Casimir bounds for spins 5/2 on a polyhedron of 10 triangles and 5 quadrilaterals

All 12 sites have spin s = 5/2. H = Σ J Sᵢ·Sⱼ over 25 bonds:
J = 1 on the path 1–2–…–12, 1–6, 1–8, 2–4, 2–8, 2–9, 3–6, 4–9, 4–10, 5–10, 6–12, 7–11, 8–11, 9–11, 10–12
Bound E₀, the lowest of its 2.2×10⁹ energies, by splitting H into solvable pieces.

Bounds are rounded outwards (lower ones down, upper ones up). Gaps, the slack and its shares come from the printed numbers.

If H is a sum of pieces, E₀ is at least the sum of their lowest eigenvalues. S(A) sums the spins on the sites A, so S(A)² = Σ s(s+1) + 2Σ Sᵢ·Sⱼ. Two such spins of sizes a and b, coupled to c (written a ⊗ b → c), have S(A)·S(B) = [c(c+1) − a(a+1) − b(b+1)]/2. Images are under the 10 symmetries generated by (2 8)(3 7)(4 11)(5 12) and (1 3)(4 8)(5 7)(10 11).

Minimizing each bond, E₀ ≥ −25×(5/2)×(5/2 + 1) = −218.75. That would need S₂·S(1,3,4,8,9) = −5×8.75 = −43.75, below its minimum −33.75.

A star is a site with some of its neighbours. A linear program shares the couplings among stars:
  S₆·S(1,3,5,7,12) ≥ −(5/2)×(25/2 + 1) = −33.75
  0.5 S₂·S(1,3,4,9) ≥ −0.5×(5/2)×(10 + 1) = −13.75 [10 images]
Pairs in several pieces get their full J: 2×0.5 = 1 on 1–2, 2–4, 2–9 (and pairs equivalent by symmetry). So E₀ ≥ −33.75 − 10×13.75 = −171.25. No weights do better: ⟨Sᵢ·Sⱼ⟩ = −7.25 on 1–2; −6.75 on 1–6, 2–9; −6.25 on 2–4 (and images) obeys all such inequalities at this energy. But it makes S(1,2,8)² = 26.25 + 2×(−2×7.25 − 6.25) = −15.25, below its minimum 0.75.

Adding triangles:
  S₆·S(1,3,5,7,12) ≥ −(5/2)×(25/2 + 1) = −33.75
  S₉·S(2,4,8,10,11) ≥ −(5/2)×(25/2 + 1) = −33.75
  0.5 S(1,2,8)² ≥ 0.5×(1/2)×(3/2) = 0.375; likewise S(2,3,4)², S(4,5,10)², S(7,8,11)² and S(10,11,12)²
Subtract the squares' s(s+1) terms, 7.5×8.75 = 65.625. So E₀ ≥ −33.75 − 33.75 + 5×0.375 − 65.625 = −131.25. Bicliques such as S(1,3)·S(2,6) gain nothing.

S(A)², S(B)² and S(A)·S(B) commute, so mixed pieces are solvable too, bonded or not:
  (79/125) S₆·S(1,3,5,7,12) ≥ −(79/125)×(5/2)×(25/2 + 1) = −2133/100
  S₉·S(2,4,8,10,11) + (3/20) S(2,4,8,10,11)² is least at 5/2 ⊗ 15/2 → 5: (−85/4) + (3/20)×(255/4) = −187/16
  (299/500) S₁·S(2,6,8) + (23/200) S(2,6,8)² is least at 5/2 ⊗ 13/2 → 4: (299/500)×(−75/4) + (23/200)×(195/4) = −897/160 [5 images]
  −(1/10) S(2,4)·S(8,11) + (21/500) S(2,4)² + (21/500) S(8,11)² is least at 0 ⊗ 0 → 0: −(1/10)×0 + (21/500)×0 + (21/500)×0 = 0 [5 images]
  −(23/100) S₆·S(1,2,8) + (201/1000) S(1,2,8)² is least at 5/2 ⊗ 1/2 → 3: −(23/100)×(5/4) + (201/1000)×(3/4) = −547/4000 [5 images]
Pairs in several pieces get their full J: 299/500 + 201/500 = 1 on 1–2; 79/125 + 299/500 − 23/100 = 1 on 1–6; 201/500 + 3/10 + 23/100 + 2×21/250 − 1/10 = 1 on 2–4; 2×23/100 − 2×23/100 = 0 on 2–6; 3/10 − 3×1/10 = 0 on 2–10 (and pairs equivalent by symmetry). Subtract the squares' s(s+1) terms, (633/100)×(35/4) = 4431/80. So E₀ ≥ −2133/100 − 187/16 − 5×897/160 − 5×547/4000 − 4431/80 = −2928/25.

Any state's mean energy bounds E₀ from above. A collinear state with 2, 4, 6, 8, 10, 11 down frustrates 2–4, 2–8, 4–10, 8–11, 10–11 and gives −20×6.25 + 5×6.25 = −93.75. In a coupled state Sᵢ acts as gᵢS(A) (projection theorem), with g = 1 at first. Joining A to B adds the energy K times the product S(A)·S(B), where K = Σ J gᵢgⱼ over the bonds between them:
  Align S(1,3,5) to 15/2: g = 1/3.
  Align S(2,10) to 5: g = 1/2.
  Align S(4,8) to 5: g = 1/2.
  Align S(7,9,12) to 15/2: g = 1/3.
  S(7,9,12) with S₁₁, 15/2 ⊗ 5/2 → 5: product (30 − 63.75 − 8.75)/2 = −21.25, K = 3×1×(1/3) = 1, energy −21.25; g scales by (63.75 − 21.25)/30 = 17/12 and −5/12.
  S(2,10) with S(4,8), 5 ⊗ 5 → 9: product (90 − 30 − 30)/2 = 15, K = 3×1×(1/2)×(1/2) = 0.75, energy 11.25; g scales by 1/2 and 1/2.
  S(1,3,5) with S(7,9,11,12), 15/2 ⊗ 5 → 25/2: product (168.75 − 63.75 − 30)/2 = 37.5, K = 0, energy 0; g scales by (63.75 + 37.5)/168.75 = 3/5 and 2/5.
  S(2,4,8,10) with S₆, 9 ⊗ 5/2 → 23/2: product (143.75 − 90 − 8.75)/2 = 22.5, K = 0, energy 0; g scales by (90 + 22.5)/143.75 = 18/23 and 5/23.
  S(1,3,5,7,9,11,12) with S(2,4,6,8,10), 25/2 ⊗ 23/2 → 1: product (2 − 168.75 − 143.75)/2 = −155.25, K = 6×1×(9/46)×(1/5) + 3×1×(1/5)×(5/23) + 2×1×(17/90)×(5/23) + 6×1×(17/90)×(9/46) + 2×1×(−1/6)×(9/46) = 125/207, energy −93.75.
So E₀ ≤ −21.25 + 11.25 − 93.75 = −103.75, with S = 1.

method | certified E₀ | relative gap to −108.05
25 bonds | ≥ −218.75 | 102%
+ 202 stars | ≥ −171.25 | 58%
+ 10 triangles | ≥ −131.25 | 21%
+ 15 bicliques | ≥ −131.25 | 21%
17 pieces as above | ≥ −117.12 | 8.4%
best mixed pieces found on pairs, ≤ 6 connected sites, stars or bicliques (0.1 s) | ≥ −115.48 | 6.9%
SDP, ⟨O†O⟩ ≥ 0 for O linear in the spins (12 moments, <0.1 s) | ≥ −134.65 | 25%
SDP, O quadratic (275 moments, 0.3 s) | ≥ −109.37 | 1.2%
collinear | ≤ −93.75 | 13%
coupled | ≤ −103.75 | 4.0%
matrix-product state (80 multiplets kept, S = 2, 8 s) | ≤ −108.05 | 0

Uncertified ⟨Sᵢ·Sⱼ⟩, averaged over images, in the matrix-product state (coupled state in brackets): −5.99 (−6.21) on 1–2, −6.51 (−6.60) on 1–6, 2.38 (4.28) on 2–4, −5.49 (−6.01) on 2–9. The last split's slack, −108.05 + 117.12 = 9.07, divides among its pieces by how far their means in that state (from unrounded correlations) exceed their minima:
piece | mean | minimum | share with images
−0.23 S₆·S(1,2,8) + 0.201 S(1,2,8)² | 0.63 | −547/4000 | 42%
0.598 S₁·S(2,6,8) + 0.115 S(2,6,8)² | −5.216 | −897/160 | 22%
−0.1 S(2,4)·S(8,11) + 0.042 S(2,4)² + 0.042 S(8,11)² | 0.31 | 0 | 17%
S₉·S(2,4,8,10,11) + 0.15 S(2,4,8,10,11)² | −10.72 | −11.6875 | 11%
0.632 S₆·S(1,3,5,7,12) | −20.58 | −21.33 | 8%